Checking a proposed bound for eight Majorana fermions with eight couplings

The γᵢ are Hermitian, with γᵢγⱼ + γⱼγᵢ = 2δᵢⱼ, and act on 16 states, of both fermion parities. A string is a Hermitian product such as iγ₁γ₂, and squares to 1. A bound on the lowest eigenvalue E₀ is claimed by adding the numbered lines. Is the proof sound, and is the claim true?
  (a) H = −iγ₁γ₆ + γ₁γ₂γ₄γ₅ − γ₂γ₃γ₆γ₇ + γ₂γ₃γ₆γ₈ + γ₃γ₄γ₅γ₆ − γ₃γ₄γ₆γ₇ + γ₃γ₅γ₆γ₇ + γ₃γ₅γ₇γ₈
    (1) γ₁γ₂γ₄γ₅ − iγ₁γ₆ − γ₂γ₃γ₆γ₇ − γ₃γ₄γ₆γ₇ + γ₂γ₃γ₆γ₈ ≥ −√5, as these anticommute
    (2) γ₃γ₄γ₅γ₆ + γ₃γ₅γ₆γ₇ ≥ −√2, as these anticommute
    (3) γ₃γ₅γ₇γ₈ ≥ −1
    Claim: E₀ ≥ −1 − √2 − √5
  (b) H = −iγ₁γ₆ − 2γ₁γ₂γ₄γ₅ + 2γ₂γ₃γ₆γ₇ − 2γ₂γ₃γ₆γ₈ + γ₃γ₄γ₅γ₆ − γ₃γ₄γ₆γ₇ − 2γ₃γ₅γ₆γ₇ + 2γ₃γ₅γ₇γ₈
    (1) −2γ₁γ₂γ₄γ₅ − iγ₁γ₆ + 2γ₂γ₃γ₆γ₇ − 2γ₂γ₃γ₆γ₈ ≥ −√13, as these anticommute
    (2) γ₃γ₄γ₅γ₆ − γ₃γ₄γ₆γ₇ ≥ −√2, as these anticommute
    (3) −2γ₃γ₅γ₆γ₇ + 2γ₃γ₅γ₇γ₈ ≥ −2√2, as these anticommute
    Claim: E₀ ≥ −3√2 − √13
  (c) H = −2iγ₁γ₆ + 3γ₁γ₂γ₄γ₅ − γ₂γ₃γ₆γ₇ − γ₂γ₃γ₆γ₈ − 3γ₃γ₄γ₅γ₆ + 3γ₃γ₄γ₆γ₇ − 2γ₃γ₅γ₆γ₇ − 2γ₃γ₅γ₇γ₈
    (1) 3γ₁γ₂γ₄γ₅ − 2γ₃γ₅γ₇γ₈ ≥ −3, as when one string is ±1 the rest have mean 0
    (2) −2iγ₁γ₆ − 3γ₃γ₄γ₅γ₆ + 3γ₃γ₄γ₆γ₇ − 2γ₃γ₅γ₆γ₇ ≥ −3, as when one string is ±1 the rest have mean 0
    (3) −γ₂γ₃γ₆γ₇ − γ₂γ₃γ₆γ₈ ≥ −1, as when one string is ±1 the rest have mean 0
    Claim: E₀ ≥ −7

Proved bounds are rounded outwards (lower ones down, upper ones up). Percentages come from the rounded numbers as printed.

(a) Line by line:
(1) γ₃γ₄γ₆γ₇ and γ₂γ₃γ₆γ₈ commute, and leave the cross term 2(−γ₃γ₄γ₆γ₇)(γ₂γ₃γ₆γ₈) = −2γ₂γ₄γ₇γ₈. The square is 5 − 2γ₂γ₄γ₇γ₈, so the minimum is −√7, not −√5.
(2) (γ₃γ₄γ₅γ₆ + γ₃γ₅γ₆γ₇)² = 2, so the minimum is −√2.
(3) (γ₃γ₅γ₇γ₈)² = 1, so the minimum is −1.
The left sides add up to H. With line (1) corrected, the argument proves only E₀ ≥ −√7 − √2 − 1 = −1 − √2 − √7 ≥ −5.0600, against the claimed −1 − √2 − √5 ≈ −4.6503.

For an upper bound, start from the uniform mixture with γ₃γ₄γ₅γ₆ = γ₂γ₃γ₆γ₈ = γ₃γ₅γ₇γ₈ = −1. With c = cos θ and s = sin θ, U = exp(iθG/2) has U†PU = cP + i·sPG if P anticommutes with G. Apply U in turn for
  G = iγ₇γ₈, c₁ = 21/29, s₁ = 20/29
  G = iγ₅γ₇, c₂ = 15/17, s₂ = 8/17
  G = γ₁γ₃γ₄γ₅, c₃ = 12/13, s₃ = 5/13
  G = iγ₁γ₂γ₃γ₄γ₇γ₈, c₄ = 24/25, s₄ = −7/25
Only products of the fixed strings have nonzero means in the starting state, so ⟨iγ₁γ₆⟩ = c₂s₃c₄ = 72/221, ⟨γ₁γ₂γ₄γ₅⟩ = s₄ = −7/25, ⟨γ₂γ₃γ₆γ₇⟩ = s₁c₂c₃c₄ = 3456/6409, ⟨γ₂γ₃γ₆γ₈⟩ = −c₁c₃c₄ = −6048/9425, ⟨γ₃γ₄γ₅γ₆⟩ = −c₂c₃ = −180/221, ⟨γ₃γ₄γ₆γ₇⟩ = s₂c₄ = 192/425, ⟨γ₃γ₅γ₆γ₇⟩ = 0, ⟨γ₃γ₅γ₇γ₈⟩ = −c₄ = −24/25. This gives ⟨H⟩ = −72/221 − 7/25 − 3456/6409 − 6048/9425 − 180/221 − 192/425 − 24/25 ≤ −4.0129. That does not contradict the claim.

On any set of mutually anticommuting strings P, Σ⟨P⟩² ≤ 1, because the operator Σ⟨P⟩P has the mean Σ⟨P⟩² and squares to that same number. These inequalities can be added with weights. The weighted sets
  1 × {iγ₁γ₆, γ₁γ₂γ₄γ₅, γ₂γ₃γ₆γ₇, γ₃γ₄γ₆γ₇, γ₃γ₅γ₆γ₇}
  5 × {iγ₁γ₆, γ₃γ₄γ₅γ₆, γ₃γ₄γ₆γ₇, γ₃γ₅γ₆γ₇}
  5 × {iγ₁γ₆, γ₁γ₂γ₄γ₅, γ₂γ₃γ₆γ₇, γ₂γ₃γ₆γ₈}
  4 × {γ₁γ₂γ₄γ₅, γ₃γ₅γ₆γ₇, γ₃γ₅γ₇γ₈}
add up to 11⟨iγ₁γ₆⟩² + 10⟨γ₁γ₂γ₄γ₅⟩² + 6⟨γ₂γ₃γ₆γ₇⟩² + 5⟨γ₂γ₃γ₆γ₈⟩² + 5⟨γ₃γ₄γ₅γ₆⟩² + 6⟨γ₃γ₄γ₆γ₇⟩² + 10⟨γ₃γ₅γ₆γ₇⟩² + 4⟨γ₃γ₅γ₇γ₈⟩² ≤ 15. By Cauchy–Schwarz, with each squared coupling divided by its coefficient in that sum,
  ⟨H⟩² ≤ 15·(1/11 + 1/10 + 1/6 + 1/5 + 1/5 + 1/6 + 1/10 + 1/4) = 841/44,
so E₀ ≥ −29√11/22 ≥ −4.3720. The claim is true, though its proof was not sound.

Hence −4.3720 ≤ E₀ ≤ −4.0129, a gap of 8.9% of the trial energy's depth below the spectrum's mean (at 0). Numerically (uncertified) E₀ ≈ −4.2348, so the upper bound has 62% of the slack.

(b) Line by line:
(1) (−2γ₁γ₂γ₄γ₅ − iγ₁γ₆ + 2γ₂γ₃γ₆γ₇ − 2γ₂γ₃γ₆γ₈)² = 13, so the minimum is −√13.
(2) (γ₃γ₄γ₅γ₆ − γ₃γ₄γ₆γ₇)² = 2, so the minimum is −√2.
(3) (−2γ₃γ₅γ₆γ₇ + 2γ₃γ₅γ₇γ₈)² = 8, so the minimum is −2√2.
The left sides add up to H. So the proof is sound, and E₀ ≥ −3√2 − √13 ≥ −7.8482.

For an upper bound, start from the uniform mixture with γ₃γ₄γ₅γ₆ = γ₂γ₃γ₆γ₇ = γ₃γ₅γ₇γ₈ = −1. Apply U in turn for
  G = iγ₇γ₈, c₁ = 21/29, s₁ = −20/29
  G = iγ₆γ₈, c₂ = 12/13, s₂ = −5/13
  G = iγ₁γ₂γ₃γ₄γ₇γ₈, c₃ = 12/13, s₃ = 5/13
  G = iγ₅γ₇, c₄ = 24/25, s₄ = 7/25
Then ⟨iγ₁γ₆⟩ = 0, ⟨γ₁γ₂γ₄γ₅⟩ = c₂s₃c₄ = 288/845, ⟨γ₂γ₃γ₆γ₇⟩ = −c₁c₂c₃c₄ = −72576/122525, ⟨γ₂γ₃γ₆γ₈⟩ = −s₁c₃ = 240/377, ⟨γ₃γ₄γ₅γ₆⟩ = −c₂c₄ = −288/325, ⟨γ₃γ₄γ₆γ₇⟩ = c₂s₄ = 84/325, ⟨γ₃γ₅γ₆γ₇⟩ = −s₂ = 5/13, ⟨γ₃γ₅γ₇γ₈⟩ = −c₂c₃ = −144/169. This gives ⟨H⟩ = −2·(288/845) + 2·(−72576/122525) − 2·(240/377) − 288/325 − 84/325 − 2·(5/13) + 2·(−144/169) ≤ −6.7575.

Hence −7.8482 ≤ E₀ ≤ −6.7575, a gap of 16% of the trial energy's depth below the spectrum's mean (at 0). Numerically E₀ ≈ −7.0236, so the lower bound has 76% of the slack.

(c) Line by line:
(1) (3γ₁γ₂γ₄γ₅ − 2γ₃γ₅γ₇γ₈)² = 13, so the minimum is −√13, not −3. It is reached where no one string is ±1.
(2) (−2iγ₁γ₆ − 3γ₃γ₄γ₅γ₆ + 3γ₃γ₄γ₆γ₇ − 2γ₃γ₅γ₆γ₇)² = 26, so the minimum is −√26, not −3. It is reached where no one string is ±1.
(3) (−γ₂γ₃γ₆γ₇ − γ₂γ₃γ₆γ₈)² = 2, so the minimum is −√2, not −1. It is reached where no one string is ±1.
The left sides add up to H. With lines (1), (2) and (3) corrected, the argument proves only E₀ ≥ −√13 − √26 − √2 = −√2 − √13 − √26 ≥ −10.1188, against the claimed −7.

For an upper bound, start from the uniform mixture with iγ₁γ₆ = γ₃γ₅γ₇γ₈ = 1. Apply U in turn for
  G = γ₁γ₃γ₄γ₇, c₁ = 3/5, s₁ = 4/5
  G = γ₁γ₃γ₄γ₅, c₂ = 3/5, s₂ = 4/5
  G = iγ₁γ₂γ₃γ₄γ₇γ₈, c₃ = 15/17, s₃ = 8/17
  G = iγ₆γ₈, c₄ = 24/25, s₄ = 7/25
Then ⟨iγ₁γ₆⟩ = c₁c₂c₃c₄ = 648/2125, ⟨γ₁γ₂γ₄γ₅⟩ = −s₃ = −8/17, ⟨γ₂γ₃γ₆γ₇⟩ = ⟨γ₂γ₃γ₆γ₈⟩ = 0, ⟨γ₃γ₄γ₅γ₆⟩ = c₁s₂c₄ = 288/625, ⟨γ₃γ₄γ₆γ₇⟩ = −s₁c₃c₄ = −288/425, ⟨γ₃γ₅γ₆γ₇⟩ = c₃s₄ = 21/85, ⟨γ₃γ₅γ₇γ₈⟩ = c₃c₄ = 72/85. This gives ⟨H⟩ = −2·(648/2125) + 3·(−8/17) − 3·(288/625) + 3·(−288/425) − 2·(21/85) − 2·(72/85) ≤ −7.6252. That is below the claimed bound, so the claim is false.

Hence −10.1188 ≤ E₀ ≤ −7.6252, a gap of 33% of the trial energy's depth below the spectrum's mean (at 0). Numerically E₀ ≈ −8.9842, so the upper bound has 54% of the slack.